Heat-bath dynamics of the Lifson–Roig helix–coil model

Each residue of an infinite chain is coil (c) or helical (h). A configuration's weight has a factor 3/2 for each h between two h's and 1/2 for each h that is next to a c. At rate 1 each site is redrawn given all the others. Bound the generator's gap Δ in equilibrium.

All bounds are rounded outwards (lower ones down, upper ones up), and net rates are rounded down. The percentage width comes from the printed bounds, as does the percentage after “at least”, which is rounded down.

Minus the generator is H = Σhᵢ, with projectors hᵢ = 1 − (conditional average over site i). In each context, with a dot for that site, the odds of c:h are
2:1 in cc·cc cc·ch cc·hc ch·cc ch·ch hc·cc hc·ch hc·hc
2:3 in cc·hh ch·hc hc·hh hh·cc hh·ch
2:9 in ch·hh hh·hc
2:27 in hh·hh

Path coupling gives Δ ≥ κ if a one-site difference between two copies always heals faster, by κ, than it spreads. It spreads to a neighbour at the difference of that neighbour's two flip rates. The worst contexts, one for each net rate:
context | healing rate | spreading rates at offsets −2,−1,1,2 | net
cchh·hhhh | 1 | 4/15, 16/33, 48/145, 36/319 | −17/87
cchh·hchc | 1 | 4/15, 16/33, 4/15, 12/55 | −13/55
ccch·hhcc | 1 | 4/15, 4/15, 16/33, 4/15 | −47/165
cchh·hhhc | 1 | 4/15, 16/33, 48/145, 12/55 | −0.301
cchh·hhcc | 1 | 4/15, 16/33, 16/33, 4/15 | −83/165
So it fails.

H² is H plus anticommutators, and only nearby ones can be negative. They obey {hᵢ,hⱼ} ≥ −c(hᵢ + hⱼ), with c the largest canonical correlation below 1 between the two sites, given the rest. The leading cases at each distance, one for each nonzero value:
context | joint weights | c²
cc··hc | [[4,2], [2,3]] | 8²/(6·5·6·5) = 16/225
cc··hh | [[4,6], [2,9]] | 24²/(10·11·6·15) = 16/275
ch··hc | [[4,2], [2,9]] | 32²/(6·11·6·11) = 256/1089
ch··hh | [[4,6], [2,27]] | 96²/(10·29·6·33) = 256/1595
hh··hh | [[4,6], [6,81]] | 288²/(10·87·10·87) = 2304/21025
cc·h·cc | [[4,2], [2,3]] | 8²/(6·5·6·5) = 16/225
cc·h·hc | [[4,6], [2,9]] | 24²/(10·11·6·15) = 16/275
cc·h·hh | [[4,18], [2,27]] | 72²/(22·29·6·45) = 48/1595
ch·h·hc | [[4,6], [6,27]] | 72²/(10·33·10·33) = 0.0476
ch·h·hh | [[4,18], [6,81]] | 216²/(22·87·10·99) = 0.0246
hh·h·hh | [[4,18], [18,243]] | 648²/(22·261·22·261) = 0.0127
So c ≤ 16/33 and 4/15 at distances 1 and 2: H² ≥ (1 − 2Σc)H has coefficient −0.503 and fails.

The transfer matrix on cc, ch, hc, hh is [[2,2,0,0], [0,0,1,1], [2,2,0,0], [0,0,1,3]]/2. From x(x − 1)(2x² − 3x − 1) = 0 its top eigenvalue is (3 + √17)/4, with left vector (1, 1, 0.7808, 1.781) and right (1, 0.7808, 1, 1.781). Unrounded, these give P(ccc) = 0.09796, P(cch) = 0.07648, P(chc) = 0.04898, P(chh) = 0.08722, P(hcc) = 0.07648, P(hch) = 0.05971, P(hhc) = 0.08722, P(hhh) = 0.46595.

Upper bounds. A test function Σₓe^(ikx)uₓ gives Δ ≤ f/S, its Dirichlet form over its variance, per site. Below, [w] is 1 where the string w occurs and 0 elsewhere. For u = [c] at k = 0, f sums probability × rate × |change|² over one direction of each move that contributes: c(h→c)c 0.04898 × 2/3 × 1; c(h→c)hc 0.01375 × 2/3 × 1; c(h→c)hh 0.07347 × 2/5 × 1; ch(h→c)c 0.01375 × 2/3 × 1; ch(h→c)hc 0.01158 × 2/5 × 1; ch(h→c)hh 0.06188 × 2/11 × 1; hh(h→c)c 0.07347 × 2/5 × 1; hh(h→c)hc 0.06188 × 2/11 × 1; hh(h→c)hh 0.3306 × 2/29 × 1. S is the Fourier sum of the covariances at all distances, and both come from unrounded values. The best few distinct bounds from each length of string, with k the best multiple of π/2 or π/3 for each u:
u | mean | covariance at distance 0, 1, … | k | S | f | Δ ≤
[c] | 0.311 | 0.214, 0.0779, 0.0504 | 0 | 0.5960 | 0.1597 | 0.268
[cc] | 0.174 | 0.144, 0.0675, 0.0246 | 0 | 0.3995 | 0.2077 | 0.520
[hh] | 0.553 | 0.247, 0.160, 0.0865 | 0 | 0.964 | 0.277 | 0.288
[ccc] | 0.0980 | 0.0884, 0.0454, 0.0213 | 0 | 0.2597 | 0.2066 | 0.796
[hhh] | 0.466 | 0.249, 0.175, 0.113 | 0 | 1.11 | 0.359 | 0.324
[hhhh] | 0.392 | 0.238, 0.177, 0.124, 0.0805 | 0 | 1.201 | 0.4445 | 0.371
Optimizing u on 3, 4, 5, 7, 9 sites (4, 8, 16, 64, 256 parameters, 0.5 s) gives Δ ≤ 0.25536, 0.25531, 0.25523, 0.25522, 0.25522 at k = 0.

Lower bounds. Let εₘ be the least nonzero level of m consecutive terms with the worst fixed boundary. Terms more than 2 apart commute, so their products are ≥ 0, and ‖h‖ ≤ 1. Squaring the block and adding its translates, as Knabe did, then gives Δ ≥ (mεₘ − 2²)/(m − 2), which no length below makes positive. A semidefinite program also finds a γ for which H² − γH splits into positive m-term pieces and positive distant products, so Δ ≥ γ.
m | largest matrix | εₘ ≥ | that boundary | unknowns in the program | γ | seconds
3 | 8 | 0.4407 | ch…hc | 96 | 0.2509 | 0.07
4 | 16 | 0.3849 | ch…hc | 448 | 0.2533 | 0.2
5 | 32 | 0.3540 | ch…hc | 1920 | 0.25448 | 2
6 | 64 | 0.3330 | ch…hc | – | not run | 0.03
7 | 128 | 0.3183 | ch…hc | – | not run | 0.1
8 | 256 | 0.3075 | ch…hc | – | not run | 0.5

So 0.25448 ≤ Δ ≤ 0.25522, a width of 0.29% of the upper bound. The level ε₈ exceeds Δ by at least 20%.